The order of the low levels of BHeH⁶⁺ (line, R = 1.5 bohr)

Two electrons move in the continuum around fixed nuclei: B, He and H lie on a line in that order, with spacing R, where R = 1.5. In atomic units Ĥ = h₁ + h₂ + 1/r₁₂, with h = −∇²/2 − 5/r_B − 2/r_He − 1/r_H. Energies omit the nuclear repulsion, 2/1.5 + 10/1.5 + 5/3 ≈ 9.667. The point group is C∞v, of whose rotations about the z axis only multiples of 45° are used to sort the states. Levels are numbered 1¹Σ⁺, 2¹Σ⁺, … in each sector. How much of their order can be proved?

Bounds are rounded outwards (lower ones down, upper ones up). Gaps come from the printed numbers.

The states of h below −2.02 are counted by the eigenvalues above 1 of its Birman–Schwinger kernel. Expanding that in 1518 Sturmians, with a bound on the rest, shows that eigenvalue number 19 is at most 0.962, so there are only 18: 8×σ + 4×π + δ. Gaussian orbitals |i⟩ approximate those, and 4×σ + 2×π more allow for correlation. Bounds on their residuals prove h ≥ Σ eᵢ|i⟩⟨i| − 2.02(1 − P), where P projects on all 26. These are the main ones used below, with their radius about the centre of charge, their mean inverse distance from each kind of centre (which shows where they sit) and their e:

orbital | √⟨r²⟩ | ⟨1/r_B⟩ | ⟨1/r_He⟩ | ⟨1/r_H⟩ | e
1σ | 0.820 | 5.00 | 0.67 | 0.33 | −14.178
2σ | 0.902 | 0.92 | 1.91 | 0.56 | −6.172
1π | 1.20 | 1.26 | 0.67 | 0.35 | −4.719
3σ | 1.62 | 1.30 | 0.49 | 0.29 | −4.353
4σ | 1.3 | 1.07 | 1.27 | 0.63 | −4.256
2π | 1.6 | 0.69 | 0.81 | 0.49 | −3.174
5σ | 2.1 | 0.50 | 0.90 | 0.95 | −3.148

Without repulsion a configuration has its bare energy, the sum of its e. A state with an electron outside P is only known to lie above −14.178 − 2.02 = −16.198, a ceiling on every bound from these orbitals. Bazley's projection restores part of the repulsion: by Cauchy–Schwarz, 1/r₁₂ is at least the operator that is (Q r₁₂ Q)⁻¹ on a set Q of configurations and 0 elsewhere, so that replacement lowers every level. Here Q holds all 676 products, and the true Ĥ in the same space gives upper bounds (15 s). Each gap is relative to the level's distance below the one-electron ion at −14.170.

level | leading configuration (uncertified) | its bare energy | lower | upper | gap
1¹Σ⁺ | (1σ)² 98% | −14.178 − 14.178 = −28.356 | −25.677 | −25.358 | 2.9%
1³Σ⁺ | 1σ 2σ 98% | −14.178 − 6.172 = −20.350 | −19.556 | −19.541 | 0.28%
2¹Σ⁺ | 1σ 2σ 96% | −14.178 − 6.172 = −20.350 | −19.515 | −19.488 | 0.51%
1³Π | 1σ 1π 96% | −14.178 − 4.719 = −18.897 | −17.854 | −17.815 | 1.1%
1¹Π | 1σ 1π 93% | −14.178 − 4.719 = −18.897 | −17.779 | −17.711 | 1.9%
2³Σ⁺ | 1σ 4σ 65% | −14.178 − 4.256 = −18.434 | −17.637 | −17.606 | 0.90%
3¹Σ⁺ | 1σ 4σ 81% | −14.178 − 4.256 = −18.434 | −17.530 | −17.453 | 2.3%
3³Σ⁺ | 1σ 3σ 65% | −14.178 − 4.353 = −18.531 | −17.516 | −17.480 | 1.1%
4¹Σ⁺ | 1σ 3σ 85% | −14.178 − 4.353 = −18.531 | −17.428 | −17.358 | 2.2%
4³Σ⁺ | 1σ 5σ 93% | −14.178 − 3.148 = −17.326 | −16.832 | −16.795 | 1.4%
5¹Σ⁺ | 1σ 5σ 90% | −14.178 − 3.148 = −17.326 | −16.816 | −16.769 | 1.8%
2³Π | 1σ 2π 94% | −14.178 − 3.174 = −17.352 | −16.730 | −16.690 | 1.6%
2¹Π | 1σ 2π 91% | −14.178 − 3.174 = −17.352 | −16.709 | −16.654 | 2.2%

The same calculation puts every other level at −16.297 or above, so exactly 5·1 + 2·2 + 4·3 + 2·6 = 33 states lie lower, counting each level's spin and spatial degeneracy. The proved order is 1¹Σ⁺ < 1³Σ⁺ < 2¹Σ⁺ < 1³Π < 1¹Π < 2³Σ⁺ < {3¹Σ⁺, 3³Σ⁺} < 4¹Σ⁺ < {4³Σ⁺, 5¹Σ⁺} < {2³Π, 2¹Π}, with overlapping enclosures in braces. Repulsion puts 3¹Σ⁺ below 4¹Σ⁺, although 1σ 4σ starts 0.097 above 1σ 3σ.

Separate Temple–Lehmann bounds with correlated Gaussians narrow 1¹Σ⁺ to [−25.3757085, −25.3756925], 1³Σ⁺ to [−19.542681, −19.542513] and 1³Π to [−17.823023, −17.822325].

Where one configuration makes up at least half of both a triplet and a singlet of the same symmetry, the best of these enclosures test Hund's rule. The means are those of the pure configuration in each spin:

configuration | levels | ⟨r₁₂⟩ | ⟨1/r₁₂⟩ | singlet − triplet | lower level
1σ 2σ | 1³Σ⁺, 2¹Σ⁺ | 1.38, 1.36 | 0.840, 0.925 | [0.027513, 0.054681] | triplet
1σ 1π | 1³Π, 1¹Π | 1.06, 1.01 | 1.14, 1.31 | [0.043325, 0.112023] | triplet
1σ 4σ | 2³Σ⁺, 3¹Σ⁺ | 1.49, 1.46 | 0.901, 1.06 | [0.076, 0.184] | triplet
1σ 3σ | 3³Σ⁺, 4¹Σ⁺ | 1.14, 1.10 | 1.05, 1.26 | [0.052, 0.158] | triplet
1σ 5σ | 4³Σ⁺, 5¹Σ⁺ | 2.47, 2.47 | 0.494, 0.503 | [−0.021, 0.063] | undecided
1σ 2π | 2³Π, 2¹Π | 1.84, 1.83 | 0.662, 0.696 | [−0.019, 0.076] | undecided